The quantum defect of the 1s ns series around a charge 4 with an inner particle of mass 4 and charge −2

In atomic units and in the continuum, with a fixed centre, H = p₁²/8 + p₂²/2 − 8/r₁ − 4/r₂ + 2/r₁₂. Write its levels with L = 0 and even parity as −128 + εₙ, for n = 1, 2, …, and bound εₙ.

Final and intermediate bounds are rounded outwards (lower ones down, upper ones up), with their coefficients rounded in the safe direction. Gaps come from the printed bounds.

1. Projection. Let P put particle 1 in e^(−32r), at −128. States orthogonal to P lie above −32 − 8 = −40 even without repulsion. As ⟨r₁²⟩ = 3/1024 ≤ 0.0542², Pr₁₂P ≤ √(r² + 0.0542²)P, with r = r₂. By Cauchy–Schwarz 1/r₁₂ ≥ P(Pr₁₂P)⁻¹P, so the εₙ lie above the s levels of V = −4/r + 2/√(r² + 0.0542²).

2. Tangents. With y = r/0.0542, the repulsion is 0.1084f(y)/r², where f = y²/√(1 + y²). Its slope y(y² + 2)/(1 + y²)^(3/2) rises until y = √2 and then stays above 1, so f lies above its tangents of slope at most 1, whose coefficients are rounded down here. Each gives a Coulomb potential with a 1/r² term, which is solved by lowering ℓ and n by some δ. The rows include the best of six tangents tried.
At y = 8/15, the line 0.836y − 0.196 gives V ≥ −2.328/r − 0.0213/r², δ = 0.5 − √(0.5² − 0.0426) ≤ 0.0446 and ε₁ ≥ −2.328²/(2·0.9554²) ≥ −2.969.
At y = 3/4, the line 0.984y − 0.288 gives V ≥ −2.032/r − 0.0313/r², δ = 0.5 − √(0.5² − 0.0626) ≤ 0.0672 and ε₁ ≥ −2.032²/(2·0.9328²) ≥ −2.373.
At y² = (√5 − 1)/2, the line y − 0.301 gives V ≥ −2/r − 0.0327/r², δ = 0.5 − √(0.5² − 0.0654) ≤ 0.0704 and ε₁ ≥ −2²/(2·0.9296²) ≥ −2.315.

3. Trial states. The cloud of e^(−32r) has the potential 1/r − (32 + 1/r)e^(−64r) < 1/r. So outer orbitals of charge 2 give εₙ ≤ −2/n², by min–max. For e^(−2r) the exponential term takes off a further 2·(1/17)³·(32 + 34) ≥ 0.026, so ε₁ ≤ −2 − 0.026 = −2.026.

Result: −2.315 ≤ ε₁ ≤ −2.026. Relative to the fully screened binding energy, 2, the gaps are 47.15% (slope 0.836), 17.35% (slope 0.984) and 14.45% (slope 1). Higher up, with the best of these lines each time:
−0.538 ≤ −2²/(2·1.9296²) ≤ ε₂ ≤ −1/2 = −0.5
−0.234 ≤ −2²/(2·2.9296²) ≤ ε₃ ≤ −2/9 ≤ −0.222
−0.0824 ≤ −2²/(2·4.9296²) ≤ ε₅ ≤ −2/25 = −0.08
−0.005036 ≤ −2²/(2·19.9296²) ≤ ε₂₀ ≤ −1/200 = −0.005
Every member's quantum defect lies between 0 and 0.0704.